Ground-state energy of soft matter in 3 dimensions with the double-Gaussian potential exp(−3r²) − 0.5 exp(−6r²)

Identical classical particles lie in 3 dimensions at mean density 1, with the pair energy v(r) = exp(−3r²) − 0.5 exp(−6r²). They may coincide. Bound e₀, the infimum of the energy per particle e over all periodic configurations, with any cell and any number of particles in it.

Bounds are rounded outwards (lower ones down, upper ones up). Unless stated otherwise, gaps come from the printed bounds.

Poisson summation gives, for any smooth and rapidly falling radial h,
e = [ĥ(0) − h(0)]/2 + ½ Σ n (v − h)(r) + ½ Σ m ĥ(k),
where n is the mean number of partners at distance r, m ≥ 0 is the Bragg intensity at |k| > 0 (1 for each reciprocal vector of a lattice), and transforms use exp(−2πik·x). The first term is Cohn and Kumar's bound if h ≤ v and ĥ ≥ 0. Numerically v̂(0) = 0.8822, and v̂ dips to −0.0084 at k = 1.22, so h = v isn't allowed. The bcc crystal has its first Bragg shell at 1.122, and putting that at the dip would take (1.122/1.22)³ = 0.78 particles per site.

The best trial crystal from a wider scan, and four of its rivals, with each pair on a site costing v(0) = 0.5. Both v and e use the unrounded r, and e covers all shells, with the tail bounded.
crystal | per site | first three r (n) on other sites | v(r) | e, at most
bcc | 1 | 1.091 (8), 1.26 (6), 1.782 (12) | 0.0277, 0.00851, 7.30×10⁻⁵ | 0.13686
fcc | 1 | 1.122 (12), 1.587 (6), 1.944 (24) | 0.0226, 0.000521, 1.19×10⁻⁵ | 0.13712
ideal hcp | 1 | 1.122 (12), 1.587 (6), 1.833 (2) | 0.0226, 0.000521, 4.19×10⁻⁵ | 0.13713
fcc | 2 | 1.414 (24), 2 (12), 2.449 (48) | 0.00248, 6.14×10⁻⁶, 1.5×10⁻⁸ | 0.280
ideal hcp | 2 | 1.414 (24), 2 (12), 2.309 (4) | 0.00248, 6.14×10⁻⁶, 1.13×10⁻⁷ | 0.280

A certificate of degree 3. With x = πr² and y = πk², the transform takes x, x², x³ times e⁻ˣ to 1.5 − y, 3.75 − 5y + y², 13.125 − 26.25y + 10.5y² − y³ times e⁻ʸ. So
h = (0.431 + 0.1142x + 0.05923x² − 0.01026x³) e⁻ˣ has
ĥ = (0.68975 − 0.141025y − 0.0485y² + 0.01026y³) e⁻ʸ.
Interval arithmetic proves h ≤ v and ĥ ≥ 0. It's nearly tight at r = 1.16 (v = 0.01750, h = 0.01747) and k = 1.16 (ĥ = 2.9×10⁻⁵). With ĥ(0) = 0.68975 it gives e₀ ≥ 0.1293.

Higher degrees, verified in the same way, with the best of five widths. Gaps are relative to the upper bound. The shells (uncertified) are the first with a weight over 0.001 in the relaxed optimum, the cheapest n, m ≥ 0 that obey Poisson's formula to that degree. No configuration need have them.
degree | x/πr² | r (n) | k (m) | lower bound | gap | seconds (for that width)
3 | 1 | 1.158 (14.6) | 1.158 (14.6) | 0.12981 | 5.2% | 0.05
7 | 1 | 1.144 (13.5), 1.918 (33.5) | 1.144 (13.5), 1.918 (33.5) | 0.13268 | 3.1% | 0.08
15 | 1 | 1.142 (13.4), 1.873 (25.2), 2.254 (24.4) | 1.142 (13.4), 1.873 (25.2) | 0.13298 | 2.8% | 0.1
27 | 1 | 1.142 (13.4), 1.871 (24.9), 2.243 (23.8) | 1.142 (13.4), 1.871 (24.9) | 0.13299 | 2.8% | 0.2
41 | 1.5 | 1.142 (13.4), 1.871 (24.9), 2.242 (23.7) | 1.142 (13.4), 1.871 (24.9) | 0.13299 | 2.8% | 0.3
So 0.13299 ≤ e₀ ≤ 0.13686.

The gap, from unrounded values, shell by shell in the best trial state:
shell | n or m | share of gap
r = 1.091 | 8 | 23.6%
r = 1.26 | 6 | 37.4%
r = 1.782 | 12 | 2.7%
k = 1.122 | 12 | 5.3%
k = 1.587 | 6 | 27.8%
k = 1.944 | 24 | 1.1%
Farther shells supply 2.1%.

The last h also proves e₀ ≥ 0.34491ρ − 0.21192 at every density ρ.